Width of the third band of the optical superlattice −6 cos 4x − 6 cos 8x − 10 cos 10x

An atom on the infinite line has H = −d²/dx² + V with V = −6 cos 4x − 6 cos 8x − 10 cos 10x, of period π, in recoil units. Bound the width of band 3, counting the lowest as 1.

Bounds are rounded outwards (lower ones down, upper ones up). Percentages, and bounds on the width for this V, come from the printed numbers.

V is even, so by Floquet theory gap n lies between the levels aₙ and bₙ that grow out of cos nx and sin nx. Band 3 runs from max(a₂, b₂) to min(a₃, b₃), and bounding all four as below shows that these are b₂ and a₃. Adding the amplitudes gives V ≥ v = −22.

b₂ is the lowest level among sin 2x, sin 4x, sin 6x, …, where
V sin 2x = 3 sin 2x + 5 sin 8x − 3 sin 10x − 5 sin 12x
V sin 4x = 3 sin 4x + 5 sin 6x − 3 sin 8x − 3 sin 12x − 5 sin 14x
V sin 6x = 5 sin 4x − 3 sin 10x − 3 sin 14x − 5 sin 16x
V sin 8x = 5 sin 2x − 3 sin 4x − 3 sin 12x − 3 sin 16x − 5 sin 18x
V sin 10x = −3 sin 2x − 3 sin 6x − 3 sin 14x − 3 sin 18x − 5 sin 20x
Twice the mean of f(H − E)g, for f and g up to sin 10x, is the matrix

  [7 − E, 0, 0, 5, −3]
  [0, 19 − E, 5, −3, 0]
  [0, 5, 36 − E, 0, −3]
  [5, −3, 0, 64 − E, 0]
  [−3, 0, −3, 0, 100 − E]

At E = 6.47 its pivots in Gaussian elimination (exact in sign) are 0.530, 12.5, 27.5, 9.59 and −8.07. As one is negative, min–max gives b₂ < 6.47. On the omitted waves H − E ≥ q² + v − E, where q ≥ 12 is the wave number. So the Schur complement is at least the matrix minus Σ uuᵀ/(q² + v − E), with u each wave's column of couplings. For the lower bound take E = 6.27:

omitted | u | denominator
sin 12x | (−5, −3, 0, −3, 0) | 144 − 22 − 6.27 = 115.73
sin 14x | (0, −5, −3, 0, −3) | 196 − 22 − 6.27 = 167.73
sin 16x | (0, 0, −5, −3, 0) | 256 − 22 − 6.27 = 227.73
sin 18x | (0, 0, 0, −5, −3) | 324 − 22 − 6.27 = 295.73
sin 20x | (0, 0, 0, 0, −5) | 400 − 22 − 6.27 = 371.73

The entries that change are
(1, 1): 0.73 − 25/115.73 ≈ 0.51398
(1, 2): 0 − 15/115.73 ≈ −0.12961
(1, 4): 5 − 15/115.73 ≈ 4.87039
(2, 2): 12.73 − 9/115.73 − 25/167.73 ≈ 12.50318
(2, 3): 5 − 15/167.73 ≈ 4.91057
(2, 4): −3 − 9/115.73 ≈ −3.07777
(2, 5): 0 − 15/167.73 ≈ −0.08943
(3, 3): 29.73 − 9/167.73 − 25/227.73 ≈ 29.56656
(3, 4): 0 − 15/227.73 ≈ −0.06587
(3, 5): −3 − 9/167.73 ≈ −3.05366
(4, 4): 57.73 − 9/115.73 − 9/227.73 − 25/295.73 ≈ 57.52818
(4, 5): 0 − 15/295.73 ≈ −0.05072
(5, 5): 93.73 − 9/167.73 − 9/295.73 − 25/371.73 ≈ 93.57866

The pivots become 0.514, 12.5, 27.6, 11.1 and 3.42. As none is negative, b₂ ≥ 6.27.

a₃ is the second level among cos x, cos 3x, cos 5x, …, where
V cos x = −3 cos 3x − 3 cos 5x − 3 cos 7x − 8 cos 9x − 5 cos 11x
V cos 3x = −3 cos x − 3 cos 5x − 8 cos 7x − 3 cos 11x − 5 cos 13x
V cos 5x = −3 cos x − 3 cos 3x − 5 cos 5x − 3 cos 9x − 3 cos 13x − 5 cos 15x
V cos 7x = −3 cos x − 8 cos 3x − 3 cos 11x − 3 cos 15x − 5 cos 17x
V cos 9x = −8 cos x − 3 cos 5x − 3 cos 13x − 3 cos 17x − 5 cos 19x
Up to cos 9x the matrix is

  [1 − E, −3, −3, −3, −8]
  [−3, 9 − E, −3, −8, 0]
  [−3, −3, 20 − E, 0, −3]
  [−3, −8, 0, 49 − E, 0]
  [−8, 0, −3, 0, 81 − E]

At E = 8.68 its pivots are −7.68, 1.49, 10.3, 5.19 and −6.06. As two are negative, a₃ < 8.68. For the lower bound take E = 8.49:

omitted | u | denominator
cos 11x | (−5, −3, 0, −3, 0) | 121 − 22 − 8.49 = 90.51
cos 13x | (0, −5, −3, 0, −3) | 169 − 22 − 8.49 = 138.51
cos 15x | (0, 0, −5, −3, 0) | 225 − 22 − 8.49 = 194.51
cos 17x | (0, 0, 0, −5, −3) | 289 − 22 − 8.49 = 258.51
cos 19x | (0, 0, 0, 0, −5) | 361 − 22 − 8.49 = 330.51

The entries that change are
(1, 1): −7.49 − 25/90.51 ≈ −7.76621
(1, 2): −3 − 15/90.51 ≈ −3.16573
(1, 4): −3 − 15/90.51 ≈ −3.16573
(2, 2): 0.51 − 9/90.51 − 25/138.51 ≈ 0.23007
(2, 3): −3 − 15/138.51 ≈ −3.10830
(2, 4): −8 − 9/90.51 ≈ −8.09944
(2, 5): 0 − 15/138.51 ≈ −0.10830
(3, 3): 11.51 − 9/138.51 − 25/194.51 ≈ 11.31649
(3, 4): 0 − 15/194.51 ≈ −0.07712
(3, 5): −3 − 9/138.51 ≈ −3.06498
(4, 4): 40.51 − 9/90.51 − 9/194.51 − 25/258.51 ≈ 40.26759
(4, 5): 0 − 15/258.51 ≈ −0.05802
(5, 5): 72.51 − 9/138.51 − 9/258.51 − 25/330.51 ≈ 72.33457

The pivots become −7.77, 1.52, 10.1, 5.81 and 2.65. As only one is negative, a₃ ≥ 8.49.

So 2.02 ≤ a₃ − b₂ ≤ 2.41. With other numbers of waves in each sector:

waves | b₂ | a₃ | uncertainty/width | time
2 | [5.9, 7.1] | [2.9, 10.1] | 379% | 2 ms
3 | [5.9, 7.1] | [7.5, 9.7] | 154% | 2 ms
4 | [6.24, 6.56] | [8.43, 8.80] | 31% | 2 ms
5 | [6.27, 6.47] | [8.49, 8.68] | 18% | 2 ms
6 | [6.30385, 6.30456] | [8.49, 8.67] | 8.2% | 2 ms
7 | [6.30386, 6.30455] | [8.5172, 8.5251] | 0.39% | 3 ms
8 | [6.30386, 6.30449] | [8.5178, 8.5199] | 0.12% | 2 ms
9 | [6.30389, 6.30415] | [8.51800, 8.51819] | 0.020% | 3 ms
10 | [6.303906, 6.303969] | [8.518009, 8.518110] | 0.0074% | 3 ms
11 | [6.30390956, 6.30390965] | [8.518011, 8.518065] | 0.0024% | 2 ms
12 | [6.30390956, 6.30390964] | [8.5180140, 8.5180161] | 9.8×10⁻⁵% | 3 ms

The width therefore lies in [2.21410436, 2.21410654], about 44% of the free value 9 − 4.

A band's Wannier function is centred on x = 0 if its two edges have the same parity, and on π/2 otherwise (Kohn, Zak). Certified with up to 24 waves, and rounded outwards:

band | bottom | top | centre
1 | a₀ ≥ −2.59 | a₁ ≤ −2.41 | 0
2 | b₁ ≥ −0.72 | a₂ ≤ −0.31 | π/2
3 | b₂ ≥ 6.30 | a₃ ≤ 8.52 | π/2
4 | b₃ ≥ 9.32 | a₄ ≤ 13.12 | π/2
5 | b₄ ≥ 17.28 | a₅ ≤ 20.67 | π/2

Changing one amplitude:

amplitude of cos 10x | width of band 3
10 | [2.21, 2.22]
0 | [2.72, 2.73]
−5 | [2.48, 2.49]
−10 | [2.21, 2.22]
−20 | [1.64, 1.65]
−30 | [1.13, 1.14]